Local energies for hard-core bosons on a graph of eight sites and ten bonds

The bonds ⟨ij⟩ are 1–2, 1–3, 2–4, 2–5, 3–6, 3–7, 4–7, 5–6, 5–8, 7–8. N bosons, at most one to a site, have H = Σ [V nᵢnⱼ − t(bᵢ†bⱼ + bⱼ†bᵢ)]. Enclose the lowest eigenvalue E₀ for
  (a) N = 2; t = 1; V = −4 on 2–5, 3–7 and 6 elsewhere
  (b) N = 2; t = 1; V = 1 on 2–5, 3–7 and 8 elsewhere
  (c) N = 2; t = 1 on 2–5, 3–7 and 3 elsewhere; V = −2 on 2–5, 3–7 and −4 elsewhere

Bounds are rounded outwards (lower ones down, upper ones up). Percentages come from the rounded numbers as printed.

(a) No off-diagonal element is positive, so by Perron–Frobenius some ground state is nonnegative and has every symmetry. Up to the site permutations (1 4 8 6)(2 7 5 3) and (1 4)(3 7)(6 8), the amplitudes (with their weights) are ψ₁ on 11000000 (8), ψ₂ on 10010000 (4), ψ₃ on 10001000 (8), ψ₄ on 10000001 (2), ψ₅ on 01100000 (4), ψ₆ on 01001000 (2). The weight w counts the configurations that share an amplitude. H is symmetric for the squared norm Σ wψ², and ⟨H⟩ = Σ wψ(Hψ)/Σ wψ². On the amplitudes, H acts as
  (Hψ)₁ = 6ψ₁ − ψ₂ − ψ₃ − ψ₅
  (Hψ)₂ = −2ψ₁ − 2ψ₃
  (Hψ)₃ = −ψ₁ − ψ₂ − ψ₄ − ψ₅ − ψ₆
  (Hψ)₄ = −4ψ₃
  (Hψ)₅ = −2ψ₁ − 2ψ₃ − 2ψ₅
  (Hψ)₆ = −4ψ₃ − 4ψ₆
The row sums are 3, −4, −5, −4, −6, −8, so E₀ ≥ −8 (Gershgorin).

For any positive ψ, the lowest level is a weighted average of the entry-by-entry ratios Hψ/ψ, as the overlap of ψ with that nonnegative ground state shows. So the least ratio is a lower bound (Barta), while ⟨H⟩ is an upper bound. ψ = (1, 1, 1, 1, 1, 2) gives Hψ = (3, −4, −6, −4, −6, −12), with ratios 3, −4, −6, −4, −6, −6. The least gives E₀ ≥ −6, and ⟨H⟩ = (24 − 16 − 48 − 8 − 24 − 48)/(8 + 4 + 8 + 2 + 4 + 8) = −60/17 ≤ −3.5294.

ψ = (1, 2, 4, 3, 3, 12) gives Hψ = (−3, −10, −21, −16, −16, −64), with ratios of about −3, −5, −5.25, −5.33, −5.33, −5.33. The least gives E₀ ≥ −16/3 ≥ −5.3334, and ⟨H⟩ = (−24 − 80 − 672 − 96 − 192 − 1536)/(8 + 16 + 128 + 18 + 36 + 288) = −100/19 ≤ −5.2631.

ψ = (5, 11, 24, 19, 18, 74) gives Hψ = (−23, −58, −127, −96, −94, −392), with ratios of about −4.6, −5.27, −5.29, −5.05, −5.22, −5.30. The least gives E₀ ≥ −196/37 ≥ −5.2973, and ⟨H⟩ = (−920 − 2552 − 24384 − 3648 − 6768 − 58016)/(200 + 484 + 4608 + 722 + 1296 + 10952) ≤ −5.2725.

Hence −5.2973 ≤ E₀ ≤ −5.2725, a gap of 1.9% of the trial energy's depth below the best unsymmetrized configuration (at −4). Numerically (uncertified) E₀ ≈ −5.2738, so the lower bound has 95% of the slack.

(b) Now
  (Hψ)₁ = 8ψ₁ − ψ₂ − ψ₃ − ψ₅
  (Hψ)₂ = −2ψ₁ − 2ψ₃
  (Hψ)₃ = −ψ₁ − ψ₂ − ψ₄ − ψ₅ − ψ₆
  (Hψ)₄ = −4ψ₃
  (Hψ)₅ = −2ψ₁ − 2ψ₃ − 2ψ₅
  (Hψ)₆ = −4ψ₃ + ψ₆
The row sums are 5, −4, −5, −4, −6, −3, so E₀ ≥ −6.

ψ = (1, 3, 4, 4, 5, 4) gives Hψ = (−4, −10, −17, −16, −20, −12), with ratios of about −4, −3.33, −4.25, −4, −4, −3. The least gives E₀ ≥ −17/4 = −4.25, and ⟨H⟩ = (−32 − 120 − 544 − 128 − 400 − 96)/(8 + 36 + 128 + 32 + 100 + 32) = −55/14 ≤ −3.9285.

ψ = (2, 5, 8, 8, 10, 7) gives Hψ = (−7, −20, −32, −32, −40, −25), with ratios of about −3.5, −4, −4, −4, −4, −3.57. The least gives E₀ ≥ −4, and ⟨H⟩ = (−112 − 400 − 2048 − 512 − 1600 − 350)/(32 + 100 + 512 + 128 + 400 + 98) = −2511/635 ≤ −3.9543.

ψ = (17, 44, 70, 71, 89, 57) gives Hψ = (−67, −174, −278, −280, −352, −223), with ratios of about −3.94, −3.95, −3.97, −3.94, −3.96, −3.91. The least gives E₀ ≥ −139/35 ≥ −3.9715, and ⟨H⟩ = (−9112 − 30624 − 155680 − 39760 − 125312 − 25422)/(2312 + 7744 + 39200 + 10082 + 31684 + 6498) ≤ −3.9572.

Hence −3.9715 ≤ E₀ ≤ −3.9572, a gap of 0.36% of the trial energy's depth below the best unsymmetrized configuration (at 0). Numerically E₀ ≈ −3.9573, so the lower bound has over 99% of the slack.

(c) Now
  (Hψ)₁ = −4ψ₁ − 3ψ₂ − ψ₃ − 3ψ₅
  (Hψ)₂ = −6ψ₁ − 6ψ₃
  (Hψ)₃ = −ψ₁ − 3ψ₂ − 3ψ₄ − 3ψ₅ − 3ψ₆
  (Hψ)₄ = −12ψ₃
  (Hψ)₅ = −6ψ₁ − 6ψ₃ − 2ψ₅
  (Hψ)₆ = −12ψ₃ − 2ψ₆
The row sums are −11, −12, −13, −12, −14, −14, so E₀ ≥ −14.

ψ = (9, 10, 12, 12, 12, 14) gives Hψ = (−114, −126, −153, −144, −150, −172), with ratios of about −12.67, −12.6, −12.75, −12, −12.5, −12.29. The least gives E₀ ≥ −51/4 = −12.75, and ⟨H⟩ = (−8208 − 5040 − 14688 − 3456 − 7200 − 4816)/(648 + 400 + 1152 + 288 + 576 + 392) = −2713/216 ≤ −12.5601.

ψ = (38, 42, 50, 48, 50, 57) gives Hψ = (−478, −528, −629, −600, −628, −714), with ratios of about −12.58, −12.57, −12.58, −12.5, −12.56, −12.53. The least gives E₀ ≥ −12.58, and ⟨H⟩ = (−145312 − 88704 − 251600 − 57600 − 125600 − 81396)/(11552 + 7056 + 20000 + 4608 + 10000 + 6498) ≤ −12.5634.

Hence −12.58 ≤ E₀ ≤ −12.5634, a gap of 0.19% of the trial energy's depth below the best unsymmetrized configuration (at −4). Numerically E₀ ≈ −12.5635, so the lower bound has over 99% of the slack.